Raising a lower bound with T1 and T2 operators, a few at a time: 4 electrons in 4 orbitals of carbonyl sulfide, with one electron removed

Carbonyl sulfide (COS, SMILES O=C=S). It lies along z. Bond lengths in Å: O–C 1.15; C–S 1.54. We keep 4 electrons in 4 localized RHF/6-31G orbitals, and freeze the other 26. Filled in the mean field: 1 = πx(O–C), 2 = πy(O–C). Empty: 3 = πy*(O–C–S), 4 = πx*(O–C–S).

Let a_p and b_p remove an up and a down electron from orbital p, and E_pq = a_p†a_q + b_p†b_q. Then H = Σ h_pq E_pq + ½ Σ (pq|rs) (E_pq E_rs − δ_qr E_ps) is defined by these rounded integrals, with h_pq = h_qp and (pq|rs) = (qp|rs) = (rs|pq). Any others are set to zero. That can drop small repulsion integrals, apart from their mean field, which we add to h. With that and the rounding, this H is only a model of the active space. Energies are in millihartree.
h11 = −2438, h22 = −2438, h33 = −1551, h44 = −1551, h14 = −326, h23 = −326
(11|11) = 644, (11|22) = 589, (11|33) = 446, (11|44) = 475, (22|22) = 644, (22|33) = 475, (22|44) = 446, (33|33) = 498, (33|44) = 460, (44|44) = 498
(12|12) = 28, (13|13) = 12, (14|14) = 127, (23|23) = 127, (24|24) = 12, (34|34) = 19
(11|14) = 124, (11|23) = 106, (22|14) = 106, (22|23) = 124, (33|14) = −13, (33|23) = −19, (44|14) = −19, (44|23) = −13
(12|13) = 9, (12|24) = 9, (12|34) = 15, (13|24) = 12, (13|34) = −3, (14|23) = 104, (24|34) = −3

Here we take one electron away, and keep the same orbitals and geometry.

E₀ is the lowest energy of this finite-basis H for 3 electrons with total spin 1/2. ⟨H⟩ is linear in the moments γ_pq = ⟨E_pq⟩ and Γ(pq|rs) = ⟨E_pq E_rs⟩ − δ_qr γ_ps, the spin-free one- and two-electron reduced density matrices (RDMs). As H is real, we can take the state to be real, with γ_pq = γ_qp and Γ(pq|rs) = Γ(rs|pq) = Γ(qp|sr). Minimizing ⟨H⟩ over all values of the moments that meet a chosen set of necessary conditions is a semidefinite program, and gives a lower bound (the variational 2-RDM method, or bootstrap).

Our operators are the excitations E_pq, the triplet excitations M_pq = √6 b_p†a_q, the singlet pairs S_pq = b_q a_p + b_p a_q, the triplet pairs T_pq = √6 a_q a_p, the hole pairs S† and T†, and c_p = √2 a_p and c†. The square roots only clear fractions. Averaging a state over all directions of its spin leaves γ and Γ unchanged, so we always do so, for trial states too. Then γ and Γ determine the averages of our operators' products, through ⟨a_p†a_q⟩ = γ_pq/2, ⟨a_p†b_r†b_s a_q⟩ = [2Γ(pq|rs) + Γ(ps|rq)]/6 and ⟨a_p†a_r†a_s a_q⟩ = [Γ(pq|rs) − Γ(ps|rq)]/6, and the same with a and b exchanged.

The N-representability conditions that we impose are:
- Sum rules, two for the number of electrons and one for the total spin: Σ γ_pp = 3, Σ_r Γ(pq|rr) = 2γ_pq and Σ Γ(pq|qp) = 0.
- The square O†O has ⟨O†O⟩ ≥ 0 for every real combination O of the operators in a chosen basis, so that their moment matrix ⟨A†B⟩ is positive semidefinite. It has a block for each type of operator, and the constant 1 counts as type E. Complete blocks give the P (S, T), Q (S†, T†) and G (E, M) conditions.

For a cubic operator O, the three-body terms cancel in the anticommutator {O†, O} = O†O + OO†, which we take as its square. So ⟨{O†, O}⟩ ≥ 0 is one more condition on the same moments (Erdahl). Cubic operators in the basis get blocks of their own, with entries ⟨{A†, B}⟩. The blocks Ec and Ma hold the products E_pq c_r (spin 1/2) and M_pq a_r (spin 3/2), and if complete they give the T2 condition. Sc and Ta hold S_pq c_r (spin 1/2) and T_pq a_r (spin 3/2), and give T1. Not all are independent, as S_pq c_r + S_qr c_p + S_rp c_q = 0. As in the T2′ condition, block Ec can also take linear operators L′ and L″, through ⟨(O + L′)†(O + L′) + (O + L″)(O + L″)†⟩ ≥ 0. We still write this as ⟨{O†, O}⟩, counting L′ and L″ among O's terms and marking them, as in c1′ and c1″.

This H is small enough to diagonalize, so we do that first. To make a trial state, we take the main kets of the exact lowest state, and optimize and round their amplitudes. This trial state, which we don't normalize, gives an upper bound. In its kets, pq creates the singlet pair a_p†b_q† + a_q†b_p†, pp creates a_p†b_p†, and a lone p creates a_p†.
ψ = 500|11 2⟩ + 72|11 3⟩ + 37|14 2⟩ − 32|44 2⟩ − 18|44 3⟩ − 14|14 3⟩ − 13|12 4⟩ + 9|22 3⟩ + 7|34 1⟩ − 5|33 2⟩
Its energy is U ≈ −5571.052, and its correlation energy, counted from the determinant of its most occupied natural orbitals, is 15.2. The orbitals hold 1.97, 0.98, 0.02 and 0.03 electrons. By the gap we mean U minus the lower bound, and by a gain or loss a rise or fall of the lower bound. We also use E₀ to judge our progress and decide when to stop.

We start with every linear and quadratic operator in the basis. The bound is then −5574.67.

At each step we look for single operators or small groups that would rule out the current minimizer, and shortlist them, mainly by cheap estimates that use ψ. We try each candidate by solving again, and keep the one that raises the bound most per operator. Those that we show or work through are picked afterwards: the winner, and a sample that favours large gains and violations. Choices are made before rounding, and ties or very near ties are broken arbitrarily. Gains, losses and computed bounds follow from the rounded gaps, so a very small gain or loss shows as zero. Moments, matrix entries, weights and other diagnostics are each rounded from unrounded values, so they can disagree in the last digits, or show as zero when small. Numbers are computed in floating point unless they are called proved. Proved bounds are rounded outwards, and the windows between them come from the printed numbers, as do percentages. By the minimizer we mean the optimal moments, taken near their analytic centre if they aren't unique.

The dual solution is a certificate: it writes ⟨H⟩ as the bound plus nonnegative terms, such as weighted squares. A term's slack is its value in ψ, so the slacks add up to the gap and show where the bound, or ψ, falls short. In a tight certificate, an operator's square can therefore have a large weight only if the operator nearly annihilates ψ. A certificate's split into squares isn't unique, so squares that we quote in different places can come from different splits.

Step 1. The gap is 3.62. We try 24 candidates, and show 4.
Terms with most slack, taking at most one from each block: the square of E23 + 0.08 E32 + 0.07 E41 − 0.2 + … with weight 124 has 0.6; the square of T24 + 0.72 T13 − 0.41 T34 + 0.05 T12 with weight 83 has 0.5; the square of S11† + S22† + 0.49 S14† + 0.49 S23† + … with weight 6.7 has 0.41.
Gains from some candidates: E31c3, E32c1, E32c4, E41c1 and E41c4 → 0.12; M23a4, M31a2, M31a3, M33a4 and M42a3 → 0.01; S11c3, S12c4, S24c1 and S34c1 → 0.01; S14c2 and S24c1 → 0.01.
A larger group can help where its members can't. So when progress is slow, we may also add many of a block's operators at once, and repeatedly drop those that the certificate needs least. Of the groups along the way that are small enough for one step (never over 14) and keep over 15% of the gain that the pruning starts with, we take the one that gains most per operator. Blocks that are hardly violated or lack fewer than four operators are left out. A dash means that the operators added gain too little to be worth pruning, or that pruning left no such group. In block Ec the pruning starts from only 64 of the missing operators.
block | lowest eigenvalue if complete | missing operators | gain from all | group left by pruning | its gain | per operator
Ec | −0.012 | 72 | 3.00 | E31c2, E31c3, E32c1, E32c4, E41c4, E42c2, E42c3 | 0.36 | 0.051
Ma | −0.0036 | 24 | 0.04 | – | – | –
Sc | −0.026 | 24 | 1.12 | S11c4, S13c2, S22c1, S22c4, S23c1, S24c3, S33c1, S33c4, S34c2, S44c1 | 0.87 | 0.087
We keep S11c4, S13c2, S22c1, S22c4, S23c1, S24c3, S33c1, S33c4, S34c2 and S44c1.

If a square averages to −v at the minimizer, forcing it up to zero should raise the bound by about kv²/2, where k is its stiffness. A new operator often gains more than that, since it allows other squares too. One extra solve gives the stiffness of every square: 1/k = gᵀ(∇²Φ)⁻¹g, where g is the gradient of that average with respect to the independent moments, and Φ = −μ Σ log det is the interior-point solver's barrier, summed over the blocks and scalar inequalities, at the central path's point with μ = gap/200.

Step 2. The gap is 2.748. We try 12 candidates, and show 7.
(a) The minimizer has γ22 = 1.47 (0.98 in ψ). For A = S24c1, B = S11c3 and C = S13c4,
⟨{A†, A}⟩ = 4 − 2γ11 − 2γ22 − 2γ44 + Γ(11|22) + Γ(11|44) + 2Γ(22|44) + 2Γ(24|42) = 0.0009
⟨{A†, B}⟩ = −2Γ(12|34) − 2Γ(14|32) = −0.013, ⟨{B†, B}⟩ = 8 − 8γ11 − 4γ33 + 4Γ(11|11) + 4Γ(11|33) = 0.16
⟨{A†, C}⟩ = γ23 − Γ(11|23) − Γ(12|31) − Γ(23|44) − Γ(24|43) = 0.063, ⟨{B†, C}⟩ = 2γ14 − 2Γ(11|14) + 2Γ(13|34) = 0.13, ⟨{C†, C}⟩ = 4 − 2γ11 − 2γ33 − 2γ44 + 2Γ(11|33) + Γ(11|44) + 2Γ(13|31) + Γ(33|44) = 0.98
So O = A + 0.1B − 0.1C has ⟨{O†, O}⟩ = −0.0055, against 0.0061 in ψ.
Adding S11c3, S13c4 and S24c1 would give the enlarged matrix the lowest eigenvalue −0.0063, whose eigenvector's square has stiffness 7000, which suggests a gain of 0.14. They gain 0.142, though none of them helps alone.
(b) The minimizer has Γ(24|42) = −0.025 (−0.017 in ψ; coefficient 12 in ⟨H⟩, counting every term with this moment) and Γ(22|23) = 0.07 (0.00 in ψ; coefficient 248 in ⟨H⟩). For A = E42c3, B = E31c3 and C = E42c2,
⟨{A†, A}⟩ = 2γ44 + Γ(22|33) + 2Γ(24|42) − Γ(33|44) = 0.0044
⟨{A†, B}⟩ = 2Γ(13|42) = −0.004, ⟨{B†, B}⟩ = 2γ33 + Γ(11|33) + 2Γ(13|31) − Γ(33|33) = 0.04
⟨{A†, C}⟩ = Γ(22|23) − Γ(23|44) − Γ(24|43) = 0.075, ⟨{B†, C}⟩ = 0, ⟨{C†, C}⟩ = γ44 + Γ(22|22) − Γ(22|44) = 0.98
So O = A + 0.1B − 0.08C has ⟨{O†, O}⟩ = −0.0017, against 0.018 in ψ.
Adding E31c3, E42c2 and E42c3 would give eigenvalue −0.0018 and stiffness 11000, so we expect 0.018. They gain 0.021, though none of them helps alone.
(c) The minimizer has Γ(24|42) = −0.025 (−0.017 in ψ; coefficient 12 in ⟨H⟩) and Γ(22|23) = 0.07 (0.00 in ψ; coefficient 248 in ⟨H⟩). For A = E42c3 and B = E42c2,
⟨{A†, A}⟩ = 2γ44 + Γ(22|33) + 2Γ(24|42) − Γ(33|44) = 0.0044
⟨{A†, B}⟩ = Γ(22|23) − Γ(23|44) − Γ(24|43) = 0.075, ⟨{B†, B}⟩ = γ44 + Γ(22|22) − Γ(22|44) = 0.98
So O = A − 0.08B has ⟨{O†, O}⟩ = −0.0013, against 0.018 in ψ.
Adding E42c2 and E42c3 would give eigenvalue −0.0013 and stiffness 9300, so we expect 0.008. They gain 0.012, though neither helps alone.
Gains from other candidates: E41c1, E42c2 and E42c3 → 0.019; E42c1, E42c4 and E44c2 → 0.057; S12c4, S13c4 and S24c1 → 0.053; S13c4 and S24c1 → 0.022.
We keep S11c3, S13c4 and S24c1. Since S11c3 takes an electron from the nearly empty πy*(O–C–S), and its adjoint puts an electron into the nearly full πx(O–C), both nearly annihilate ψ, and its square averages to only 0.12 there. The new certificate has S11c3 in the square of S24c1 + 0.19 S11c3 − 0.09 S13c4, with weight 36, and its cross terms with S11c3 supply −2.4 of the coefficient −6 of Γ(13|34) in ⟨H⟩.

Step 3. The gap is 2.606. We try 18 candidates, and show 5.
Terms with most slack: the square of S13c2 + 0.85 S22c4 + 0.64 S11c4 − 0.5 S23c1 + … with weight 27 has 0.9; the square of T24 + 0.89 T13 − 0.19 T34 + … with weight 45 has 0.34.
Gains from some candidates: S14c2, S14c3 and S44c2 → 0.035; S14c2, S33c2 and S44c2 → 0.036; S14c2 and S44c2 → 0.033; S44c2 → 0.020; S44c3 → 0.015.
We again add many operators at once and prune them. In block Ec the pruning starts from only 64 of the missing operators.
block | lowest eigenvalue if complete | missing operators | gain from all | group left by pruning | its gain | per operator
Ec | −0.0054 | 72 | 2.249 | E11c1, E11c4, E12c2, E14c1, E21c2, E23c4, E32c1, E32c4, E34c2, E41c1, E42c2, c1′, c4′, c1″ | 0.449 | 0.032
Ma | −0.00059 | 24 | 0.004 | – | – | –
Sc | −0.0052 | 11 | 0.105 | S11c2, S14c2, S22c3, S33c2, S34c1, S44c2, S44c3 | 0.105 | 0.015
We keep E11c1, E11c4, E12c2, E14c1, E21c2, E23c4, E32c1, E32c4, E34c2, E41c1, E42c2, c1′, c4′ and c1″.

Step 4. The gap is 2.157. We try 42 candidates, and show 7.
Slack in each block or other part of the certificate, leaving out any that rounds to zero: E 0.36, M 0.55, S 0.05, T 0.32, Ec 0.24, Sc 0.64.
Gains from some candidates: E31c2 → 0.031; E31c2, E31c3 and E42c3 → 0.121; M11a3, M22a3 and M32a3 → 0.012; S11c2, S22c3 and S33c2 → 0.016; S12c4, S22c3 and S33c2 → 0.019; S22c3 and S33c2 → 0.013; S44c2 → 0.011.
We again try pruning whole blocks.
block | lowest eigenvalue if complete | missing operators | gain from all | group left by pruning | its gain | per operator
Ec | −0.0085 | 58 | 1.800 | E14c4, E23c1, E24c2, E24c3, E31c2, E31c3, E33c4, E34c3, E42c3 | 0.291 | 0.032
Ma | −0.0033 | 24 | 0.102 | M11a3, M22a3, M32a3, M41a2, M42a4 | 0.040 | 0.0080
Sc | −0.0056 | 11 | 0.072 | – | – | –
We keep E31c2, E31c3 and E42c3.

Step 5. The gap is 2.036. We try 28 candidates, and show 9.
The minimizer has Γ(22|22) = 0.96 (0.00 in ψ) and Γ(33|33) = 0.008 (0.000 in ψ). For A = M32a3, B = M22a3 and C = M11a3,
⟨{A†, A}⟩ = 3γ33 − Γ(22|33) − 2Γ(23|32) − 3Γ(33|33) = 0.0330
⟨{A†, B}⟩ = 3γ23 − 3Γ(22|23) − 3Γ(23|33) = 0.2165, ⟨{B†, B}⟩ = 3γ22 − 3Γ(22|22) − Γ(22|33) − 2Γ(23|32) = 1.498
⟨{A†, C}⟩ = −Γ(11|23) − 2Γ(12|31) = 0.066, ⟨{B†, C}⟩ = −Γ(11|22) − 2Γ(12|21) = −0.02, ⟨{C†, C}⟩ = 3γ11 − 3Γ(11|11) − Γ(11|33) − 2Γ(13|31) = 1.46
So O = A − 0.14B − 0.05C has ⟨{O†, O}⟩ = −0.0015, against 0.017 in ψ.
Adding M11a3, M22a3 and M32a3 would give eigenvalue −0.0014 and stiffness 15000, so we expect 0.015. They gain 0.016, though none of them helps alone.
Other candidates:
add | lowest eigenvector of the enlarged matrix | eigenvalue −v | eigenvector's square in ψ | k | kv²/2 | gain
E14c4 | 0.7 E31c3 + 0.5 E42c3 + 0.4 E32c4 + 0.024 E14c4 + … | −0.00063 | 0.0080 | 52000 | 0.010 | 0.050
E22c1 | 0.7 E31c3 + 0.5 E42c3 + 0.3 c1″ − 0.1 E22c1 + … | −0.0013 | 0.0068 | 43000 | 0.036 | 0.047
E23c1 | 0.9 c4′ − 0.2 E32c4 − 0.2 E31c3 + 0.009 E23c1 + … | −0.000078 | 0.0014 | 3000000 | 0.009 | 0.027
E23c1, E33c1, E34c3 | 0.8 E31c3 + 0.5 E42c3 + 0.2 E33c1 + 0.2 E32c4 + … | −0.0019 | 0.0079 | 32000 | 0.058 | 0.088
E33c1 | 0.8 E31c3 + 0.5 E42c3 + 0.2 E32c4 + 0.2 E33c1 + … | −0.0012 | 0.0078 | 25000 | 0.018 | 0.032
E41c4 | 0.6 E31c3 + 0.5 E42c3 + 0.4 E32c4 − 0.3 E41c4 + … | −0.0010 | 0.0079 | 40000 | 0.020 | 0.031
E44c4 | 0.7 c4′ − 0.4 E31c3 − 0.4 E42c3 − 0.1 E44c4 + … | −0.00027 | 0.0041 | 270000 | 0.010 | 0.054
S11c2, S22c3, S33c2 | 0.9 S22c3 + 0.4 S24c1 − 0.1 S33c2 − 0.04 S11c2 + … | −0.00049 | 0.021 | 1300 | <0.001 | 0.000
We keep E44c4, which takes two electrons from πx*(O–C–S) and puts one into πx*(O–C–S).

Step 6. The gap is 1.982. We try 28 candidates, and show 6.
The minimizer has Γ(22|22) = 1.00 (0.00 in ψ) and Γ(33|33) = 0.008 (0.000 in ψ). For A = M32a3, B = M22a3, C = M43a4 and D = M11a3,
⟨{A†, A}⟩ = 3γ33 − Γ(22|33) − 2Γ(23|32) − 3Γ(33|33) = 0.0319
⟨{A†, B}⟩ = 3γ23 − 3Γ(22|23) − 3Γ(23|33) = 0.2080, ⟨{B†, B}⟩ = 3γ22 − 3Γ(22|22) − Γ(22|33) − 2Γ(23|32) = 1.440
⟨{A†, C}⟩ = Γ(23|44) + 2Γ(24|43) = −0.0076, ⟨{B†, C}⟩ = Γ(22|44) + 2Γ(24|42) = −0.008, ⟨{C†, C}⟩ = 3γ44 − Γ(33|44) − 2Γ(34|43) − 3Γ(44|44) = 0.06
⟨{A†, D}⟩ = −Γ(11|23) − 2Γ(12|31) = 0.071, ⟨{B†, D}⟩ = −Γ(11|22) − 2Γ(12|21) = −0.02, ⟨{C†, D}⟩ = Γ(11|44) + 2Γ(14|41) = 0.02, ⟨{D†, D}⟩ = 3γ11 − 3Γ(11|11) − Γ(11|33) − 2Γ(13|31) = 1.52
So O = A − 0.14B + 0.1C − 0.05D has ⟨{O†, O}⟩ = −0.0026, against 0.017 in ψ.
Adding M11a3, M22a3, M32a3 and M43a4 would give eigenvalue −0.0025 and stiffness 13000, so we expect 0.041. They gain 0.031.
Other candidates:
add | eigenvector | −v | in ψ | k | kv²/2 | gain
E12c1, E32c2, E41c2, c2′, c3′ | c3′ + 0.09 E32c2 − 0.08 c2′ + 0.05 E41c2 + … | −0.0016 | 0.0027 | 120000 | 0.15 | 0.159
E12c3, E14c4, E23c1, E33c1, E34c3 | 0.8 E31c3 + 0.4 E42c3 + 0.2 E32c4 + 0.2 E33c1 + … | −0.0022 | 0.0078 | 22000 | 0.053 | 0.086
E24c2 | 0.6 E31c3 + 0.5 E42c3 − 0.5 c4′ + 0.012 E24c2 + … | −0.00012 | 0.0073 | 74000 | 0.001 | 0.017
c4″ | 0.7 E31c3 + 0.6 E42c3 + 0.4 E32c4 − 0.05 c4″ + … | −0.00035 | 0.0084 | 43000 | 0.003 | 0.026
S22c3, S33c2 | S22c3 + 0.2 S24c1 − 0.1 S33c2 − 0.1 S11c3 + … | −0.0038 | 0.019 | 940 | 0.007 | 0.005
We keep E12c1, E32c2, E41c2, c2′ and c3′. The new certificate has E12c1 in the square of c3′ + 0.09 E32c2 − 0.09 c2′ + 0.03 E12c1 + …, with weight 175, and its cross terms with E12c1 supply 11 of the coefficient 18 of Γ(12|31) in ⟨H⟩.

Step 7. The gap is 1.823. We try 52 candidates, and show 9.
Terms with most slack: the square of c3′ + 0.09 E32c2 − 0.09 c2′ + 0.05 E41c2 + … with weight 175 has 0.43; the square of S13c2 + 0.95 S11c4 + 0.3 S23c1 + 0.24 S22c4 + … with weight 17 has 0.42.
add | eigenvector | −v | in ψ | k | kv²/2 | gain
E21c1 | c3′ + 0.09 E32c2 − 0.08 c2′ + 0.05 E21c1 + … | −0.0014 | 0.0032 | 130000 | 0.13 | 0.181
E21c1, E22c2 | c3′ − 0.1 c2′ + 0.08 E32c2 + 0.05 E21c1 + … | −0.0025 | 0.0026 | 120000 | 0.38 | 0.474
E21c1, E22c2, E42c4 | c3′ + 0.2 E42c4 − 0.1 c2′ + 0.08 E32c2 + … | −0.0033 | 0.0021 | 93000 | 0.51 | 0.618
E22c1 | 0.7 E31c3 + 0.6 E42c3 + 0.3 c1″ − 0.1 E22c1 + … | −0.0010 | 0.0075 | 26000 | 0.013 | 0.022
E22c2 | c3′ − 0.1 c2′ + 0.09 E32c2 + 0.04 E22c2 + … | −0.0012 | 0.0018 | 360000 | 0.26 | 0.226
E31c1 | c3′ + 0.09 E32c2 − 0.08 c2′ + 0.024 E31c1 + … | −0.00063 | 0.0027 | 270000 | 0.054 | 0.085
E34c1 | c3′ + 0.1 E34c1 + 0.09 E32c2 − 0.08 c2′ + … | −0.00026 | 0.0023 | 960000 | 0.032 | 0.040
E41c3 | c3′ + 0.09 E32c2 − 0.08 c2′ − 0.07 E41c3 + … | −0.00032 | 0.0024 | 1500000 | 0.077 | 0.054
E42c1 | c3′ + 0.09 E32c2 − 0.08 c2′ + 0.018 E42c1 + … | −0.00046 | 0.0021 | 660000 | 0.070 | 0.069
We keep E21c1 and E22c2.

Step 8. The gap is 1.349. We try 46 candidates, and show 7.
The minimizer has γ22 = 1.48 (0.98 in ψ). For A = S22c3, B = S11c3 and C = S33c2,
⟨{A†, A}⟩ = 8 − 8γ22 − 4γ33 + 4Γ(22|22) + 4Γ(22|33) = 0.0385
⟨{A†, B}⟩ = 4Γ(12|12) = 0.033, ⟨{B†, B}⟩ = 8 − 8γ11 − 4γ33 + 4Γ(11|11) + 4Γ(11|33) = 0.13
⟨{A†, C}⟩ = 4γ23 − 4Γ(22|23) − 4Γ(23|33) = 0.271, ⟨{B†, C}⟩ = −4Γ(12|13) = 0.05, ⟨{C†, C}⟩ = 8 − 4γ22 − 8γ33 + 4Γ(22|33) + 4Γ(33|33) = 1.91
So O = A − 0.2B − 0.14C has ⟨{O†, O}⟩ = −0.0051, against 0.022 in ψ.
Adding S22c3 and S33c2 would give eigenvalue −0.0058 and stiffness 790, so we expect 0.013. They gain 0.009, though neither helps alone.
Other candidates:
add | eigenvector | −v | in ψ | k | kv²/2 | gain
E23c2 | c3′ − 0.1 c2′ + 0.08 E32c2 + 0.009 E23c2 + … | −0.00015 | 0.0014 | 11000000 | 0.12 | 0.046
E31c1 | c3′ − 0.1 c2′ + 0.08 E32c2 + 0.03 E31c1 + … | −0.0011 | 0.0025 | 98000 | 0.059 | 0.113
E34c1 | c3′ + 0.1 E34c1 − 0.1 c2′ + 0.08 E32c2 + … | −0.00058 | 0.0015 | 370000 | 0.062 | 0.093
E34c1, E42c4 | c3′ + 0.1 E42c4 + 0.1 E34c1 − 0.1 c2′ + … | −0.0012 | 0.0011 | 240000 | 0.17 | 0.231
E42c4 | c3′ + 0.1 E42c4 − 0.1 c2′ + 0.08 E32c2 + … | −0.00078 | 0.0012 | 310000 | 0.094 | 0.144
E43c1 | c3′ − 0.1 c2′ + 0.08 E32c2 + 0.08 E43c1 + … | −0.00042 | 0.0011 | 1200000 | 0.11 | 0.098
We keep E42c4, which takes two electrons from πy(O–C) and πx*(O–C–S) and puts one into πx*(O–C–S).

Step 9. The gap is 1.205. We try 41 candidates, and show 8.
Terms with most slack: the square of c3′ − 0.1 c2′ + 0.09 E42c4 + 0.08 E32c2 + … with weight 303 has 0.40; the square of S23c1 + 0.9 S13c2 − 0.64 S22c4 + 0.17 S34c2 + … with weight 15 has 0.19; the square of M23 + 0.99 M33 + 0.61 M14 + 0.59 M44 + … with weight 5.9 has 0.14.
The minimizer has γ22 = 1.47 (0.98 in ψ). For A = S22c3, B = S11c3 and C = S33c2,
⟨{A†, A}⟩ = 8 − 8γ22 − 4γ33 + 4Γ(22|22) + 4Γ(22|33) = 0.0412
⟨{A†, B}⟩ = 4Γ(12|12) = 0.033, ⟨{B†, B}⟩ = 8 − 8γ11 − 4γ33 + 4Γ(11|11) + 4Γ(11|33) = 0.13
⟨{A†, C}⟩ = 4γ23 − 4Γ(22|23) − 4Γ(23|33) = 0.283, ⟨{B†, C}⟩ = −4Γ(12|13) = 0.05, ⟨{C†, C}⟩ = 8 − 4γ22 − 8γ33 + 4Γ(22|33) + 4Γ(33|33) = 1.97
So O = A − 0.2B − 0.14C has ⟨{O†, O}⟩ = −0.0046, against 0.022 in ψ.
Adding S22c3 and S33c2 would give eigenvalue −0.0049 and stiffness 730, so we expect 0.009. They gain 0.006, though neither helps alone.
Other candidates:
add | eigenvector | −v | in ψ | k | kv²/2 | gain
E23c1, c4″ | c4′ − 0.2 E32c4 − 0.1 c1′ − 0.08 E44c4 + … | −0.00014 | 0.00030 | 8500000 | 0.083 | 0.054
E23c2 | c3′ − 0.1 c2′ + 0.09 E42c4 + 0.009 E23c2 + … | −0.00015 | 0.0011 | 12000000 | 0.14 | 0.047
E31c1 | c3′ − 0.1 c2′ + 0.08 E42c4 + 0.03 E31c1 + … | −0.0010 | 0.0020 | 110000 | 0.055 | 0.108
E31c4 | c3′ + 0.2 E31c4 + 0.1 E42c4 − 0.1 c2′ + … | −0.00088 | 0.0012 | 150000 | 0.058 | 0.116
E32c3 | c3′ − 0.1 c2′ + 0.09 E42c4 − 0.04 E32c3 + … | −0.00012 | 0.0012 | 9000000 | 0.065 | 0.036
E41c3 | c3′ − 0.1 c2′ + 0.08 E32c2 − 0.06 E41c3 + … | −0.00021 | 0.0012 | 4000000 | 0.088 | 0.059
c2″ | c3′ − 0.1 c2′ + 0.08 E32c2 − 0.05 c2″ + … | −0.00029 | 0.0012 | 1100000 | 0.046 | 0.066
We keep E31c4, which takes two electrons from πx(O–C) and πx*(O–C–S) and puts one into πy*(O–C–S). Since E31c4 takes an electron from the nearly empty πx*(O–C–S), and its adjoint takes an electron from the nearly empty πy*(O–C–S), both nearly annihilate ψ, and its square averages to only 0.017 there. The new certificate has E31c4 in the square of c3′ − 0.11 c2′ + 0.1 E42c4 + 0.09 E31c4 + …, with weight 299, and its cross terms with E31c4 supply 4.6 of the coefficient 24 of Γ(13|42) in ⟨H⟩.

Step 10. The gap is 1.089. We try 41 candidates, and show 10.
add | eigenvector | −v | in ψ | k | kv²/2 | gain
E11c2 | c3′ − 0.1 c2′ + 0.09 E42c4 − 0.016 E11c2 + … | −0.00030 | 0.00085 | 940000 | 0.042 | 0.063
E11c2, E41c3 | c3′ − 0.09 c2′ + 0.08 E32c2 + 0.08 E31c4 + … | −0.00059 | 0.00084 | 710000 | 0.12 | 0.151
E22c3 | c3′ − 0.1 c2′ + 0.09 E42c4 − 0.004 E22c3 + … | −0.000073 | 0.0010 | 15000000 | 0.040 | 0.023
E22c4 | c4′ − 0.2 E32c4 − 0.1 c1′ + 0.007 E22c4 + … | −0.000083 | 0.00032 | 8700000 | 0.030 | 0.031
E24c2 | c4′ − 0.2 E32c4 − 0.1 c1′ − 0.01 E24c2 + … | −0.000073 | 0.00041 | 12000000 | 0.032 | 0.029
E32c3 | c3′ − 0.1 c2′ + 0.09 E42c4 − 0.04 E32c3 + … | −0.000090 | 0.0010 | 10000000 | 0.041 | 0.026
E41c3 | c3′ − 0.1 c2′ + 0.08 E42c4 − 0.06 E41c3 + … | −0.00025 | 0.0011 | 3300000 | 0.10 | 0.068
c2″ | c3′ − 0.1 c2′ + 0.09 E31c4 − 0.05 c2″ + … | −0.00029 | 0.0010 | 1200000 | 0.050 | 0.066
c3″ | c3′ − 0.1 c2′ + 0.09 E42c4 − 0.007 c3″ + … | −0.000085 | 0.0010 | 15000000 | 0.054 | 0.026
S22c3, S33c2 | S22c3 − 0.1 S33c2 − 0.1 S11c3 + 0.09 S24c1 + … | −0.0037 | 0.020 | 660 | 0.005 | 0.004
We keep E11c2 and E41c3.

Step 11. The gap is 0.938. We try 38 candidates.
As a check, we then solve for each operator not yet in block Ec, with these gains: E11c3 → 0.008; E12c3 → 0.000; E12c4 → 0.008; E13c1 → 0.002; E13c2 → 0.001; E13c3 → 0.000; E13c4 → 0.004; E14c2 → 0.031; E14c3 → 0.019; E14c4 → 0.000; E21c3 → 0.009; E21c4 → 0.000; E22c1 → 0.001; E22c3 → 0.000; E22c4 → 0.031; E23c1 → 0.037; E23c2 → 0.010; E23c3 → 0.008; E24c1 → 0.002; E24c2 → 0.020; E24c3 → 0.000; E24c4 → 0.000; E31c1 → 0.025; E32c3 → 0.000; E33c1 → 0.001; E33c2 → 0.009; E33c3 → 0.064; E33c4 → 0.004; E34c1 → 0.017; E34c3 → 0.000; E34c4 → 0.005; E41c4 → 0.005; E42c1 → 0.010; E43c1 → 0.003; E43c2 → 0.003; E43c3 → 0.000; E43c4 → 0.000; E44c1 → 0.000; E44c2 → 0.015; E44c3 → 0.048; c2″ → 0.019; c3″ → 0.000; c4″ → 0.030.
The best of these is also the best of our candidates. We keep E33c3, which takes two electrons from πy*(O–C–S) and puts one into πy*(O–C–S). The new certificate has E33c3 in the square of c3′ − 0.09 c2′ + 0.08 E42c4 − 0.07 E33c3 + 0.07 E31c4 + …, with weight 377, and its cross terms with E33c3 supply −4.1 of the coefficient −6 of Γ(13|43) in ⟨H⟩.

Step 12. The gap is 0.874. We try 39 candidates, and show 10.
add | eigenvector | −v | in ψ | k | kv²/2 | gain
E11c3, E14c2 | c3′ − 0.1 E41c3 − 0.09 c2′ − 0.09 E33c3 + … | −0.00017 | 0.00074 | 9600000 | 0.14 | 0.063
E22c3 | c3′ − 0.09 c2′ − 0.08 E33c3 + 0.003 E22c3 + … | −0.000018 | 0.00084 | 17000000 | 0.003 | 0.005
E22c4 | c4′ − 0.2 E32c4 − 0.1 c1′ + 0.008 E22c4 + … | −0.000091 | 0.00029 | 9700000 | 0.040 | 0.033
E22c4, E23c1 | c4′ − 0.2 E32c4 − 0.1 c1′ + 0.07 E32c1 + … | −0.00018 | 0.00031 | 8100000 | 0.13 | 0.066
E23c1 | c4′ − 0.1 E32c4 − 0.1 c1′ + 0.009 E23c1 + … | −0.000088 | 0.00031 | 20000000 | 0.077 | 0.035
E42c1 | c3′ − 0.09 c2′ + 0.07 E32c2 + 0.01 E42c1 + … | −0.000083 | 0.00072 | 3800000 | 0.013 | 0.020
E43c1 | c3′ − 0.09 c2′ − 0.07 E33c3 + 0.022 E43c1 + … | −0.000019 | 0.00071 | 7700000 | 0.001 | 0.003
E44c3 | c3′ − 0.09 c2′ + 0.07 E32c2 − 0.04 E44c3 + … | −0.00012 | 0.00072 | 7900000 | 0.057 | 0.041
c4″ | c4′ − 0.2 E32c4 − 0.1 c1′ + 0.023 c4″ + … | −0.000081 | 0.00027 | 11000000 | 0.036 | 0.031
S22c3, S33c2 | S22c3 − 0.1 S33c2 − 0.1 S11c3 + 0.09 S24c1 + … | −0.0027 | 0.020 | 690 | 0.003 | 0.002
We keep E44c3, which takes two electrons from πy*(O–C–S) and πx*(O–C–S) and puts one into πx*(O–C–S).

In tables, O combines the new operators, and perhaps some already in the basis, so that its square has a negative average at the minimizer.

Steps 13 to 15, showing only what we keep:
step | gap | add | O | ⟨{O†, O}⟩ | in ψ | gain
13 | 0.833 | E23c1 | (no short one found with round coefficients and a sizeable violation) | – | – | 0.035
14 | 0.798 | E11c3, E13c4, E43c4 | (no short one found with round coefficients and a sizeable violation) | – | – | 0.097
15 | 0.701 | E41c4, c4″ | (no short one found with round coefficients and a sizeable violation) | – | – | 0.066

At steps 2 and 13 we also tried adding many operators at once and pruning them, but got no better small group. With 50 operators added, the bound is −5571.687 and the gap is 0.635. We stop here to keep the program small.

To judge what completing one block would gain, we can add up kv²/2 over the negative eigenvectors that it would have at the last minimizer:
block | lowest eigenvalue | Σ kv²/2 | gain
Ec | −0.00074 | 0.20 | 0.278
Ma | 0.0002 | 0 | 0.000
Sc | −0.0067 | 0.013 | 0.009
Ta | 0.020 | 0 | 0.000
Completing every cubic block would leave a gap of 0.339.

To see which of the first 14 choices still matter, we take each out of the final basis in turn:
operators | gain when added | loss if removed now
S11c4, S13c2, S22c1, S22c4, S23c1, S24c3, S33c1, S33c4, S34c2, S44c1 | 0.87 | 0.326
S11c3, S13c4, S24c1 | 0.142 | 0.000
E11c1, E11c4, E12c2, E14c1, E21c2, E23c4, E32c1, E32c4, E34c2, E41c1, E42c2, c1′, c4′, c1″ | 0.449 | 1.509
E31c2, E31c3, E42c3 | 0.121 | 0.107
E44c4 | 0.054 | 0.069
E12c1, E32c2, E41c2, c2′, c3′ | 0.159 | 1.287
E21c1, E22c2 | 0.474 | 0.775
E42c4 | 0.144 | 0.079
E31c4 | 0.116 | 0.110
E11c2, E41c3 | 0.151 | 0.271
E33c3 | 0.064 | 0.122
E44c3 | 0.041 | 0.086
E23c1 | 0.035 | 0.039
E11c3, E13c4, E43c4 | 0.097 | 0.116

A cheaper search takes the candidate with the highest score per operator at each step, without trying the others. Let −v be the lowest eigenvalue that the candidate's block would have at the minimizer, and s the average in ψ of that eigenvector's square. To offset the factors √6, we divide the violations in blocks Ma and Ta by 1.5 before comparing them. From the same start, each score picks up to 13 operators, and stops sooner if it finds no candidate that fits. These are its picks, and the gap after each:
By the violation v: S11c3, S12c4, S24c1 and S34c1 → 3.61; S22c3 and S33c2 → 3.57; S11c2, S14c3 and S44c3 → 3.10; S44c2 → 2.748; S13c2, S22c4 and S24c3 → 2.606.
By the relative violation v/(v + s): S14c2 and S24c1 → 3.61; S34c1 → 3.61; S14c3 → 3.61; S11c4, S22c4 and S44c1 → 3.58; S12c3 → 3.57; S22c3 → 3.56; S33c2 → 3.43; S24c3 → 3.42; S23c1 → 3.31; S33c1 → 3.26.
By their product v²/(v + s): S11c3, S12c4, S24c1 and S34c1 → 3.61; S22c3 and S33c2 → 3.57; S11c2, S14c3 and S44c3 → 3.10; S44c2 → 2.748; S13c2, S22c4 and S24c3 → 2.606.
By the estimate kv²/2, capped at gap × v/(v + s): S11c3, S12c4 and S34c1 → 3.61; S22c3 → 3.60; S11c2, S14c3, S33c2 and S44c3 → 3.49; S14c2 → 3.10; S44c2 → 2.748; S13c2, S22c4 and S24c3 → 2.606.
The search above, which also added many operators at once and pruned them, left 2.606 after 13 operators.

The sum-of-squares certificate for the conditions that we chose, rounded to rational numbers and verified in exact arithmetic, proves E₀ ≥ −5571.687. These are some of its main squares:
weight | operator | slack
111 | S44 − 0.59 S14 + 0.12 S11 − 0.03 S23 + … | 0.002
111 | T34 + 0.38 T13 − 0.31 T24 − 0.11 T12 | 0.02
425 | c4′ − 0.13 E32c4 − 0.12 c1′ − 0.08 E44c4 + … | 0.08
418 | c3′ − 0.11 E41c3 − 0.1 E33c3 − 0.1 c2′ + … | 0.26
13 | S23c1 + 0.93 S13c2 − 0.65 S22c4 + 0.17 S34c2 + … | 0.17
11 | S11c4 + 0.4 S22c4 + 0.32 S13c2 − 0.16 S24c3 + … | 0.05
To see why S44 and S11 go together, note that S44|44 2⟩ = S11|11 2⟩. These kets have amplitudes −32 and 500 in ψ, so they cancel in S44 + 0.064 S11. Its square averages to 0.0027 in ψ, against 0.021 for S44 alone.
Note that T13|11 3⟩ = T12|11 2⟩. These kets have amplitudes 72 and 500 in ψ, so they cancel in T13 − 0.14 T12. Its square averages to 0.0079 in ψ, against 0.065 for T13 alone.

With the trial state, we have proved −5571.687 ≤ E₀ ≤ −5571.051, a window of 0.636, or 4.2% of ψ's correlation energy. Our earlier diagonalization gave E₀ ≈ −5571.055, so the lower bound is off by 0.632 and the upper by 0.004.